Two-electron density-matrix bounds for HNNC, (7e, 7o)

The model geometry is planar Cs, with these bond lengths in Å: N1–N2 1.28; C–N2 1.19; N1–H 1.00. Angles: N1–N2–C 180°, H–N1–N2 112°. H is the Coulomb Hamiltonian of 7 electrons in the 7 natural orbitals of a ²A″ CASSCF/cc-pVDZ solution, with 7 inner orbitals (6 a′, 1 a″) kept full. This finite model is defined by its integrals in double precision, and its lower bounds say nothing about the continuum.

Orbitals (Cs labels; main atomic weights):
1 (a′): σ(C–N2); N2 2p 35%, C 2s 25%, N2 2s 23%
2 (a′): on C; C 2s 54%, C 2p 43%
3 (a′): in-plane π(C–N2); N2 2p 59%, C 2p 37%
4 (a″): π on N1; N1 2p 80%, C 2p 15%
5 (a′): in-plane π*(C–N2); C 2p 61%, N2 2p 34%
6 (a″): π*(C–N2); C 2p 63%, N2 2p 24%
7 (a′): σ*(C–N2); C 2p 38%, N2 2s 30%

The determinant Φ with occupations |2221000⟩ and unpaired spins up lies at −147.2315 hartree. E is H's lowest doublet eigenvalue, in millihartree (mEh) from there, and −E will be called the correlation energy. How closely does each positivity condition bound E, and what does it forbid?

Energy bounds are rounded outwards (lower ones down, upper ones up). The gaps and percentages that follow come from the printed numbers, and are rounded down where marked ≥.

⟨H⟩ is linear in the one- and two-electron density matrices (the moments), so its minimum under conditions that every state obeys is a lower bound, here certified in interval arithmetic. The minimizing moments are called the optimum. With annihilators a, occupations n = a†a and their total N, ⟨B†B⟩ ≥ 0 for any linear combination B of monomials aa (D), a†a† (Q) or a†a (G). For aaa (T1) or a†aa (T2), the three-electron terms cancel in ⟨B†B + BB†⟩ ≥ 0. With S_z = S = 1/2, the sum rules are ⟨X(N↑ − 4)⟩ = ⟨X(N↓ − 3)⟩ = ⟨XS₊⟩ = 0 for X = 1 or a†a. They fix 6 ↑↑, 12 ↑↓ and 3 ↓↓ electron pairs, and 3, 12 and 6 hole pairs. The 923 distinct moments fill blocks of these sizes.
operators | A′ | A″
D, Q, ΔS_z = 0 | 29 | 20
D, Q, ΔS_z = ±1 | 11 | 10
G, ΔS_z = 0 | 58 | 40
G, ΔS_z = ±1 | 29 | 20
T1, ΔS_z = ±1/2 | 75 | 72
T1, ΔS_z = ±3/2 | 15 | 20
T2, ΔS_z = ±1/2 | 260 | 230
T2, ΔS_z = ±3/2 | 75 | 72

H couples Φ by V = 158 mEh to a function with occupations |2201200⟩ that lies Δ = 939 above it, so those two alone reach about Δ/2 − √(V² + Δ²/4) = −26. Full CI (380 ²A″ functions) gives a state Ψ with the leading weights |2221000⟩ 0.950, |2201200⟩ 0.019, |2021020⟩ 0.011, |1211101⟩ 0.0060, |2210110⟩ 0.0023, |2111101⟩ 0.0023 and occupations 1.988, 1.964, 1.949, 0.999, 0.055, 0.030, 0.015. Ψ proves E ≤ −75.0647 and is numerically exact, so a lower bound's gap to that is its own slack. Among cheaper upper bounds, CISD (83 functions) gives −72.2, CISDT (224 functions) gives −73.0 and CISDTQ (345 functions) gives −75.036, with excitations counted by orbital occupations.

In the ladder, Pauli caps each spin orbital at one electron. An eigenvalue is the least value of a condition's mean square over B with coefficients of norm 1, and the last column has those below −10⁻⁵ of the next two conditions, at each optimum.
conditions | E ≥ | gap | gap over −E | seconds | eigenvalues
D | −3190 | 3114.9353 | 4150% | 0.5 | Q −2.5, G −8.8
D+Pauli | −2060 | 1984.9353 | 2644% | 0.3 | Q −1.0, G −4.0
DQ | −430 | 354.9353 | 473% | 0.4 | G −0.98, T1 −0.31
DG | −92.54 | 17.4753 | 23% | 0.9 | Q −0.030, T1 −0.031
DQG | −84.73 | 9.6653 | 13% | 0.9 | T1 −0.0081, T2 −0.013
DQG+T1 | −77.40 | 2.3353 | 3.1% | 1.3 | T2 −0.0018
DQG+T2 | −75.2265 | 0.1618 | 0.22% | 9.4 | T1 −0.00001
DQG+T1+T2 | −75.2263 | 0.1616 | 0.22% | 9.2 | –

D alone lets orbital 2 [on C] hold 3.44 electrons, and Pauli closes 36% of the D gap.

The D+Pauli optimum violates Q, for example on orbitals 1 [σ(C–N2)] and 3 [in-plane π(C–N2)]. For B = a†₁↓a†₃↑, B†B = (1−n₁↓)(1−n₃↑) = 1 − n₁↓ − n₃↑ + n₁↓n₃↑ has the mean 0.003 in Ψ, but −0.736 in that optimum. In all, Q closes 82% of the D+Pauli gap. Imposing this inequality alone gives E ≥ −2025, or 2.1% of the gain from Q. All of Q on these 2 orbitals gives E ≥ −1801, or 16% of that gain.

The DQ optimum violates G, for example on orbitals 3 [in-plane π(C–N2)], 4 [π on N1] and 5 [in-plane π*(C–N2)]. Take B₁ = a†₅↓a₃↓, B₂ = n₄↓ and B₃ = a†₃↑a₅↑.
rounded mean of | Ψ | DQ
B₁†B₁ = n₃↓(1−n₅↓) = n₃↓ − n₃↓n₅↓ | 0.971 | 0.796
B₂†B₂ = n₄↓ | 0.003 | 0.459
B₃†B₃ = (1−n₃↑)n₅↑ = n₅↑ − n₃↑n₅↑ | 0.025 | 0.117
B₁†B₂ = n₄↓a†₃↓a₅↓ | 0.000 | −0.158
B₁†B₃ = a†₃↓a₅↓a†₃↑a₅↑ = a†₃↑a†₃↓a₅↓a₅↑ | −0.138 | −0.339
B₂†B₃ = n₄↓a†₃↑a₅↑ | 0.000 | −0.179
For B = B₁ + B₂ + 2B₃, the last column gives ⟨B†B⟩ = 0.796 + 0.459 + 4×0.117 − 2×0.158 − 4×0.339 − 4×0.179 = −0.665, against 0.522 in Ψ. In all, G closes 97% of the DQ gap. Imposing this 3×3 block alone gives E ≥ −418, or 3.5% of the gain from G. All of G on these 3 orbitals gives E ≥ −385, or 13% of that gain.

The DG optimum violates Q, for example on orbitals 2 [on C], 3 [in-plane π(C–N2)] and 5 [in-plane π*(C–N2)]. Take B₁ = a†₅↑a†₅↓, B₂ = a†₃↑a†₃↓ and B₃ = a†₂↑a†₂↓.
rounded mean of | Ψ | DG
B₁†B₁ = (1−n₅↑)(1−n₅↓) = 1 − n₅↑ − n₅↓ + n₅↑n₅↓ | 0.967 | 0.960
B₂†B₂ = (1−n₃↑)(1−n₃↓) = 1 − n₃↑ − n₃↓ + n₃↑n₃↓ | 0.020 | 0.022
B₃†B₃ = (1−n₂↑)(1−n₂↓) = 1 − n₂↑ − n₂↓ + n₂↑n₂↓ | 0.016 | 0.015
B₁†B₂ = a₅↓a₅↑a†₃↑a†₃↓ = a†₃↑a†₃↓a₅↓a₅↑ | −0.138 | −0.153
B₁†B₃ = a₅↓a₅↑a†₂↑a†₂↓ = a†₂↑a†₂↓a₅↓a₅↑ | −0.045 | −0.094
B₂†B₃ = a₃↓a₃↑a†₂↑a†₂↓ = a†₂↑a†₂↓a₃↓a₃↑ | 0.007 | −0.004
For B = B₁ + 4B₂ + 3B₃, the last column gives ⟨B†B⟩ = 0.960 + 16×0.022 + 9×0.015 − 8×0.153 − 6×0.094 − 24×0.004 = −0.437, against 0.225 in Ψ. In all, Q closes 45% of the DG gap. Imposing this 3×3 block alone gives E ≥ −91.74, or 10% of the gain from Q. All of Q on these 3 orbitals gives E ≥ −91.56, or 13% of that gain.

The DQG optimum violates T1, for example on orbitals 2 [on C], 3 [in-plane π(C–N2)] and 5 [in-plane π*(C–N2)]. Take B₁ = a₅↓a₂↓a₂↑ and B₂ = a₅↓a₃↓a₃↑ (braces are anticommutators).
rounded mean of | Ψ | DQG
{B₁†, B₁} = n₂↑n₂↓n₅↓ + (1−n₂↑)(1−n₂↓)(1−n₅↓) = 1 − n₂↑ − n₂↓ − n₅↓ + n₂↑n₂↓ + n₂↑n₅↓ + n₂↓n₅↓ | 0.0375 | 0.0344
{B₂†, B₂} = n₃↑n₃↓n₅↓ + (1−n₃↑)(1−n₃↓)(1−n₅↓) | 0.0027 | −0.0013
{B₁†, B₂} = [n₅↓ + (1−n₅↓)]a†₂↑a†₂↓a₃↓a₃↑ = a†₂↑a†₂↓a₃↓a₃↑ | 0.0070 | 0.0112
The last column's −0.0013 for B₂ is already impossible, and the cross term makes it worse. For B = B₁ − 2B₂, ⟨B†B + BB†⟩ = 0.0344 − 4×0.0013 − 4×0.0112 = −0.0156, against 0.0203 in Ψ. In all, T1 closes 76% of the DQG gap. Imposing this 2×2 block alone gives E ≥ −84.48, or 3.4% of the gain from T1. All of T1 on these 3 orbitals gives E ≥ −84.26, or 6.4% of that gain.

The DQG optimum violates T2, for example on orbitals 2 [on C], 3 [in-plane π(C–N2)], 4 [π on N1] and 5 [in-plane π*(C–N2)]. Take B₁ = a†₄↓a₂↓a₂↑, B₂ = a†₄↓a₃↓a₃↑ and B₃ = a†₄↓a₅↓a₅↑.
rounded mean of | Ψ | DQG
{B₁†, B₁} = n₂↑n₂↓(1−n₄↓) + (1−n₂↑)(1−n₂↓)n₄↓ = n₄↓ + n₂↑n₂↓ − n₂↑n₄↓ − n₂↓n₄↓ | 0.982 | 0.977
{B₂†, B₂} = n₃↑n₃↓(1−n₄↓) + (1−n₃↑)(1−n₃↓)n₄↓ | 0.966 | 0.962
{B₃†, B₃} = (1−n₄↓)n₅↑n₅↓ + n₄↓(1−n₅↑)(1−n₅↓) | 0.025 | 0.022
{B₁†, B₂} = [(1−n₄↓) + n₄↓]a†₂↑a†₂↓a₃↓a₃↑ = a†₂↑a†₂↓a₃↓a₃↑ | 0.007 | 0.011
{B₁†, B₃} = [(1−n₄↓) + n₄↓]a†₂↑a†₂↓a₅↓a₅↑ = a†₂↑a†₂↓a₅↓a₅↑ | −0.045 | −0.069
{B₂†, B₃} = [(1−n₄↓) + n₄↓]a†₃↑a†₃↓a₅↓a₅↑ = a†₃↑a†₃↓a₅↓a₅↑ | −0.138 | −0.145
For B = B₁ + 2B₂ + 11B₃, the last column gives ⟨B†B + BB†⟩ = 0.977 + 4×0.962 + 121×0.022 + 4×0.011 − 22×0.069 − 44×0.145 = −0.367, against 0.837 in Ψ. In all, T2 closes 98% of the DQG gap. Imposing this 3×3 block alone gives E ≥ −84.69, or 0.4% of the gain from T2. All of T2 on these 4 orbitals gives E ≥ −84.38, or 3.7% of that gain.

The DQG+T1 optimum violates T2, for example on orbitals 1 [σ(C–N2)], 2 [on C] and 4 [π on N1]. Take B₁ = a†₁↑a₄↓a₂↓, B₂ = a†₂↑a₄↓a₁↓ and B₃ = a†₂↑a₄↓a₂↓.
rounded mean of | Ψ | DQG+T1
{B₁†, B₁} = (1−n₁↑)n₂↓n₄↓ + n₁↑(1−n₂↓)(1−n₄↓) = n₁↑ − n₁↑n₂↓ − n₁↑n₄↓ + n₂↓n₄↓ | 0.01511 | 0.01588
{B₂†, B₂} = n₁↓(1−n₂↑)n₄↓ + (1−n₁↓)n₂↑(1−n₄↓) | 0.00739 | 0.00695
{B₃†, B₃} = (1−n₂↑)n₂↓n₄↓ + n₂↑(1−n₂↓)(1−n₄↓) | 0.00207 | 0.00235
{B₁†, B₂} = −[n₄↓ + (1−n₄↓)]a†₂↑a†₂↓a₁↓a₁↑ = −a†₂↑a†₂↓a₁↓a₁↑ | −0.00210 | −0.00227
{B₁†, B₃} = −[n₂↓n₄↓ − (1−n₂↓)(1−n₄↓)]a†₂↑a₁↑ = (1 − n₂↓ − n₄↓)a†₂↑a₁↑ | −0.00155 | −0.00150
{B₂†, B₃} = [(1−n₂↑)n₄↓ − n₂↑(1−n₄↓)]a†₁↓a₂↓ = −(n₂↑ − n₄↓)a†₁↓a₂↓ | −0.00296 | −0.00372
For B = B₁ + 3B₂ + 5B₃, the last column gives ⟨B†B + BB†⟩ = 0.01588 + 9×0.00695 + 25×0.00235 − 6×0.00227 − 10×0.00150 − 30×0.00372 = −0.00304, against 0.01647 in Ψ. In all, T2 closes 93% of the DQG+T1 gap. Imposing this 3×3 block alone gains next to nothing. All of T2 on these 3 orbitals gains next to nothing.

The optima's moments, here and above, are uncertified. In this selection, n with no arrow counts both spins, and S is an orbital's spin.
rounded mean of | Ψ | DQG+T1+T2 | DQG+T1 | DQG | DQ
n₁ | 1.988 | 1.988 | 1.988 | 1.985 | 1.857
n₂ | 1.964 | 1.963 | 1.959 | 1.951 | 1.408
n₃ | 1.949 | 1.949 | 1.945 | 1.935 | 1.683
n₄ | 0.999 | 0.999 | 1.002 | 1.006 | 1.222
n₅ | 0.055 | 0.056 | 0.059 | 0.068 | 0.311
n₆ | 0.030 | 0.030 | 0.032 | 0.037 | 0.365
n₇ | 0.015 | 0.015 | 0.016 | 0.017 | 0.153
a†₅↑a†₅↓a₃↓a₃↑ | −0.138 | −0.138 | −0.140 | −0.145 | −0.339
a†₆↑a†₆↓a₂↓a₂↑ | −0.105 | −0.105 | −0.107 | −0.110 | −0.128
a†₅↑a†₅↓a₂↓a₂↑ | −0.045 | −0.045 | −0.046 | −0.069 | −0.102
S₃·S₅ | −0.007 | −0.006 | −0.006 | −0.004 | 0.025

So −75.2263 ≤ E ≤ −75.0647. CISD provably holds at least 72.2/84.73 ≥ 85.2% of the correlation energy by DQG, and 72.2/75.2263 ≥ 95.9% by DQG+T1+T2.